Bose–Hubbard model on the rhombic chain at filling 3

Each site of the infinite rhombic chain (each hub A is linked to the next through two B sites in parallel) holds any number of bosons, n = b†b. An A site (1/3 of all) has 4 neighbours, and a B site has 2 neighbours.
H = −Σ_⟨ij⟩ K_ij + Σ u_i, with K_ij = b_i†b_j + h.c. and u = 10n(n − 1), to which B sites add 4n.
Bound e, the lowest energy per site at mean density ⟨n⟩ = 3.

Bounds and percentage ranges are rounded outwards (lower ends down, upper ends up). Gaps and other percentages come from the printed numbers.

Anderson's bound writes H as a sum of overlapping cluster Hamiltonians h, each at least its lowest level. A chemical potential handles the density: replacing u by v = u − 55.5n shifts e by −166.5. Each h conserves N = Σ n, so small N can be diagonalized (levels at or near the minimum are rounded down, to certified floors). For the tail of large N, h is bounded by a sum of one-site floors, since ±K_ij ≤ n_i + n_j.
A bond, from A to B, has h = −K₁₂ + ¼v₁ + ½v₂. For N = 0…8 the lowest levels are 0, −25.834, −42.283, −56.233, −65.977, −72.669, −76.365, −76.352, −73.139. For whole n the floor is 2.5n² − 17.375n ≥ 8n − 64.375 on A and 5n² − 31.75n ≥ 8n − 79 on B, so h ≥ 8N − 143.375, which is at least −71.375 from N = 9 on. So e ≥ 166.5 + 4/3 × (−76.365) ≥ 64.680.

For the star of bonds around an A site, let h be u − 48.3n at the centre, plus the mean of 2u − 96.6n − 4K over its 4 neighbours. For N = 0…17 the lowest levels are 0, −48.452, −77.733, −101.158, −123.863, −145.909, −167.138, −182.321, −195.866, −208.261, −219.417, −227.92, −232.716, −235.877, −237.6091, −237.585, −233.98, −228.15. For whole n the floor is 10n² − 62.3n ≥ 6n − 114.9 on the centre and 5n² − 28.15n ≥ 6n − 57.45 on each of 4 tips, so h ≥ 6N − 344.7, which is at least −236.7 from N = 18 on. The stars add up to H with u replaced by u − 48.3n, so e ≥ 144.9 + 1/3 × (−237.6091) ≥ 65.696.

Trial states bound e from above. The best Gutzwiller product of one-site states that was found has probabilities P(0), P(1), … ≈ <0.001, 0.002, 0.114, 0.645, 0.227, 0.012, <0.001, … with |⟨b⟩| = 1.37 on A, and <0.001, 0.002, 0.153, 0.757, 0.087, 0.001, <0.001, … with |⟨b⟩| = 1.15 on B. From its unrounded amplitudes, on-site energy 70.8204 and hopping −4.2091 give e ≤ 66.612. Products of clusters of 2 and 1 sites, holding 1/4 of the bonds, give 66.521. Matrix-product states of bond dimension 2, 4, 8 and 12 give 66.281, 66.129, 66.079 and 66.074.

In the table, a cluster's bonds first have equal weights within a class, each with its share of its ends. Then each u, n and bond gets its own weight. The chemical potential is optimized for every entry. Sectors up to the listed N (lower for a row's smaller clusters) are certified one by one, on symmetric states, which hold the lowest level by Perron–Frobenius. A double star is a bond and every bond that touches it. 'With all neighbours' adds every adjacent site, and all bonds among them. An asterisk means that the tail's floor is reached, so a higher N could do better. Gaps from the reweighted bounds to 66.074 are relative to T = 4.23, the size of the hopping energy in the matrix-product state.
clusters | sites | N ≤ | states in the largest sector | e ≥ (equal) | e ≥ (reweighted) | gap | seconds
bonds | 2 | 24 | 25 | 64.680 | 64.680 | 33% | 0.1
4-rings | 4 | 18 | 385 | 65.619 | 65.619 | 11% | 0.5
stars | 5, 3 | 23 | 1123 | 65.561 | 65.704 | 8.7% | 1
double stars | 6 | 33 | 101961 | 65.723 | 65.836* | 5.6% | 170
bonds with all neighbours | 6 | 27 | 59024 | 65.762 | 65.842 | 5.5% | 35

Once averaged over the lattice's symmetries, a state has the same ⟨n⟩, ⟨u⟩ and ⟨K⟩ throughout each class, and reweighting exploits that. The optimum of the equally weighted bonds with all neighbours has these uncertified averages:
part | averages | its best share of the class's u or K
α: 1 A site of degree 4 | ⟨n⟩ = 3.12, ⟨u⟩ = 69.53 | 0.98
β: 2 B sites of degree 2 | ⟨n⟩ = 2.94, ⟨u⟩ = 70.86 | 0.69
γ: 2 B sites of degree 1 | ⟨n⟩ = 2.95, ⟨u⟩ = 71.03 | 0.31
δ: 1 A site of degree 2 | ⟨n⟩ = 3.10, ⟨u⟩ = 67.80 | 0.02
2 bonds α–β | ⟨K⟩ = 3.23 | 0.50
2 bonds α–γ | ⟨K⟩ = 3.41 | 0.36
2 bonds β–δ | ⟨K⟩ = 3.49 | 0.14
After reweighting, ⟨u⟩ = 69.19 to 69.33 on A sites, ⟨u⟩ = 70.85 on B sites and ⟨K⟩ = 3.38 on bonds. Leaving the weights of n, of u or of the bonds unoptimized gives 65.778, 65.773 or 65.784. With all weights free, also making equivalent sites agree on every P(n) up to n = 6 gives 65.844. Thus 65.844 ≤ e ≤ 66.074, and the Gutzwiller bound is too high by 12% to 19% of T.

With the hopping scaled by s, using reweighted stars:
s | e ≥ | Gutzwiller e ≤ | its largest |⟨b⟩|
1/4 | 67.881 | 68.000 | 0
1/2 | 67.468 | 67.999 | 0.37
3/4 | 66.725 | 67.531 | 1.20
5/4 | 64.475 | 65.468 | 1.46
3/2 | 63.106 | 64.186 | 1.51
2 | 60.107 | 61.360 | 1.58
As e is concave in s, the true hopping energy at s = 1 is at least (63.106 − 66.074)/0.5 = −5.936 and at most (66.074 − 67.468)/0.5 = −2.788.